Bazley's matrices for the lowest Pᵉ state of two particles of masses 3 and 1 around a charge 6

In the continuum, with a fixed nucleus, in units of 1/6 bohr and 36 hartree,
H = p₁²/6 + p₂²/2 − 1/r₁ − 1/r₂ + 1/(6r₁₂).
Bound E, the bottom of the spectrum with L = 1 and even parity.

Final and intermediate bounds are rounded outwards (lower ones down, upper ones up), with their coefficients rounded in the safe direction. Gaps come from the printed bounds.

1. No repulsion. The lowest Pᵉ levels Eₖ are −1/2 (2p2p), −31/72 (2p3p), −13/32 (2p4p) and −79/200 (2p5p), with the continuum at −3/8, so E ≥ −0.5. The radial functions, before normalizing, are
2p of particle 1: r·e^(−3r/2); 2p of particle 2: r·e^(−r/2); 3p of particle 2: (6r − r²)e^(−r/3); 4p of particle 2: (80r − 20r² + r³)e^(−r/4).

2. The matrix B of r₁₂. With x < y the two radii, r₁₂'s Legendre series contains (x²/(3y) + y)P₀ and (x⁴/(7y³) − x²/(3y))P₂. Call the radial integrals Dₖ. For example, particle 1's 2p cloud, spherically averaged, lies at a mean distance r + 10/(9r) − (10/(9r) + 5/3 + r + r²/4)e^(−3r) from a point at radius r.
B₁₁ = D₀ − D₂/5 ≈ 5.31413, with D₀ ≈ 5.27339, D₂ ≈ −0.20370
B₁₂ = D₀ − D₂/5 ≈ −1.69699, with D₀ ≈ −1.703713, D₂ ≈ −0.033631
B₂₂ = D₀ − D₂/5 ≈ 12.6427, with D₀ ≈ 12.6220, D₂ ≈ −0.1034
B₁₃ = D₀ − D₂/5 ≈ −0.700021, with D₀ ≈ −0.703416, D₂ ≈ −0.016976
B₂₃ = D₀ − D₂/5 ≈ −3.71944, with D₀ ≈ −3.72450, D₂ ≈ −0.02530
B₃₃ = D₀ − D₂/5 ≈ 23.0811, with D₀ ≈ 23.0688, D₂ ≈ −0.0613

3. Projecting the repulsion. On any span of these states, 1/(6r₁₂) ≥ B⁻¹/6 by Cauchy–Schwarz, while states outside it keep at least the next bare level. With 2p2p alone, B₁₁ ≤ 5.3142 gives E ≥ min(−1/2 + 1/(6·5.3142), −31/72) ≥ −0.46864.
For more states, let M = 6B + diag(1/(Eₖ − e)). By Sylvester's law of inertia, the projected operator has as many levels below e as there are Eₖ < e, less the number of M's negative pivots. Each M below comes from the rounded B, and its pivots have the same signs with the exact B.
With 2p3p added, at e = −0.46762, above one bare level, M ≈ [1.00152, −10.18194; −10.18194, 102.8362] has pivots 1.00, −0.68. So E ≥ −0.46762.
With 2p4p added, at e = −0.46733, above one bare level, M ≈ [1.27566, −10.18194, −4.200126; −10.18194, 103.0490, −22.31664; −4.200126, −22.31664, 154.8586] has pivots 1.28, 21.8, −2.14. So E ≥ −0.46733.
Likewise, at e = −0.41590, above two bare levels, M ≈ [19.99417, −10.18194, −4.200126; −10.18194, 7.6227, −22.31664; −4.200126, −22.31664, 242.1135] has pivots 20.0, 2.44, −4.12, so the second Pᵉ level is at least −0.41590.

4. A trial state. Couple the orbitals r·e^(−7r) (p) and r·e^(−2r) (p), which have ⟨p²⟩ = 49 and 4, and ⟨1/r⟩ = 7/2 and 1.
The first has the potential 1/r − (1/r + 21/2 + 49r + 343r²/3)e^(−14r), which over the second's radial density (128r⁴/3)e^(−4r) gives F⁰ ≈ 1 − 0.002439 − 0.005690 − 0.007376 − 0.005737 = 0.978758. Slater's other integral is F² ≈ 0.216573, and 1/r₁₂ gives F⁰ − F²/5 ≈ 0.935443.
Multiplying the exponents by t gives ⟨H⟩ ≤ 10.16667t² − 4.344092t, whose minimum at t ≈ 0.2136 proves E ≤ −0.46404.

Result: −0.46733 ≤ E ≤ −0.46404. Relative to the trial energy's rise above step 1, 0.03596, the gaps are 12.8% (one state), 10.0% (two states) and 9.1% (three states). Removing the outer particle within this sector takes between 3.20 and 3.33 hartrees.

Second case. With a fixed nucleus, in units of 1/10 bohr and 100 hartree,
H = p₁²/6 + p₂²/2 − 1/r₁ − 1/r₂ + 1/(10r₁₂).

1. No repulsion. As in the last case.

2. The matrix B of r₁₂. As in the last case.

3. Projecting the repulsion. On any span of these states, 1/(10r₁₂) ≥ B⁻¹/10 by Cauchy–Schwarz, while states outside it keep at least the next bare level. With 2p2p alone, B₁₁ ≤ 5.3142 gives E ≥ min(−1/2 + 1/(10·5.3142), −31/72) ≥ −0.48119.
For more states, let M = 10B + diag(1/(Eₖ − e)).
With 2p3p added, at e = −0.48047, above one bare level, M ≈ [1.93802, −16.96990; −16.96990, 146.4613] has pivots 1.94, −2.13. So E ≥ −0.48047.
With 2p4p added, at e = −0.48026, above one bare level, M ≈ [2.48274, −16.96990, −7.000210; −16.96990, 146.5459, −37.19440; −7.000210, −37.19440, 244.3227] has pivots 2.48, 30.6, −12.1. So E ≥ −0.48026.
Likewise, at e = −0.42178, above two bare levels, M ≈ [40.35685, −16.96990, −7.000210; −16.96990, 12.4741, −37.19440; −7.000210, −37.19440, 295.2025] has pivots 40.4, 5.34, −7.80, so the second Pᵉ level is at least −0.42178.

4. A trial state. Couple the orbitals r·e^(−10r) (p) and r·e^(−3r) (p), which have ⟨p²⟩ = 100 and 9, and ⟨1/r⟩ = 5 and 3/2.
The first has the potential 1/r − (1/r + 15 + 100r + 1000r²/3)e^(−20r), which over the second's radial density 324r⁴e^(−6r) gives F⁰ ≈ 3/2 − 0.0042541 − 0.0098170 − 0.0125860 − 0.0096815 = 1.4636614. Slater's other integral is F² ≈ 0.3431555, and 1/r₁₂ gives F⁰ − F²/5 ≈ 1.3950303.
Multiplying the exponents by t gives ⟨H⟩ ≤ 21.16667t² − 6.360496t, whose minimum at t ≈ 0.1502 proves E ≤ −0.47782.

Result: −0.48026 ≤ E ≤ −0.47782. Relative to the trial energy's rise above step 1, 0.02218, the gaps are 15.2% (one state), 11.9% (two states) and 11.0% (three states). Removing the outer particle within this sector takes between 10.28 and 10.53 hartrees.

Third case. With a fixed nucleus, in units of 1/20 bohr and 400 hartree,
H = p₁²/6 + p₂²/2 − 1/r₁ − 1/r₂ + 1/(20r₁₂).

1. No repulsion. As in the last case.

2. The matrix B of r₁₂. As in the last case.

3. Projecting the repulsion. On any span of these states, 1/(20r₁₂) ≥ B⁻¹/20 by Cauchy–Schwarz, while states outside it keep at least the next bare level. With 2p2p alone, B₁₁ ≤ 5.3142 gives E ≥ min(−1/2 + 1/(20·5.3142), −31/72) ≥ −0.490592.
For more states, let M = 20B + diag(1/(Eₖ − e)).
With 2p3p added, at e = −0.490198, above one bare level, M ≈ [4.26260, −33.93980; −33.93980, 269.6206] has pivots 4.26, −0.62. So E ≥ −0.490198.
With 2p4p added, at e = −0.490081, above one bare level, M ≈ [5.46599, −33.93980, −14.000420; −33.93980, 269.6535, −74.38880; −14.000420, −74.38880, 473.5508] has pivots 5.47, 58.9, −4.06. So E ≥ −0.490081.
Likewise, at e = −0.426171, above two bare levels, M ≈ [92.73779, −33.93980, −14.000420; −33.93980, 24.7807, −74.38880; −14.000420, −74.38880, 511.8203] has pivots 92.7, 12.4, −1.82, so the second Pᵉ level is at least −0.426171.

4. A trial state. Couple the orbitals r·e^(−19r) (p) and r·e^(−6r) (p), which have ⟨p²⟩ = 361 and 36, and ⟨1/r⟩ = 19/2 and 3.
The first has the potential 1/r − (1/r + 57/2 + 361r + 6859r²/3)e^(−38r), which over the second's radial density 10368r⁴e^(−12r) gives F⁰ ≈ 3 − 0.00995 − 0.02269 − 0.02875 − 0.02185 = 2.91676. Slater's other integral is F² ≈ 0.72517, and 1/r₁₂ gives F⁰ − F²/5 ≈ 2.77173.
Multiplying the exponents by t gives ⟨H⟩ ≤ 78.16667t² − 12.36141t, whose minimum at t ≈ 0.07907 proves E ≤ −0.488713.

Result: −0.490081 ≤ E ≤ −0.488713. Relative to the trial energy's rise above step 1, 0.011287, the gaps are 16.6% (one state), 13.2% (two states) and 12.1% (three states). Removing the outer particle within this sector takes between 45.48 and 46.04 hartrees.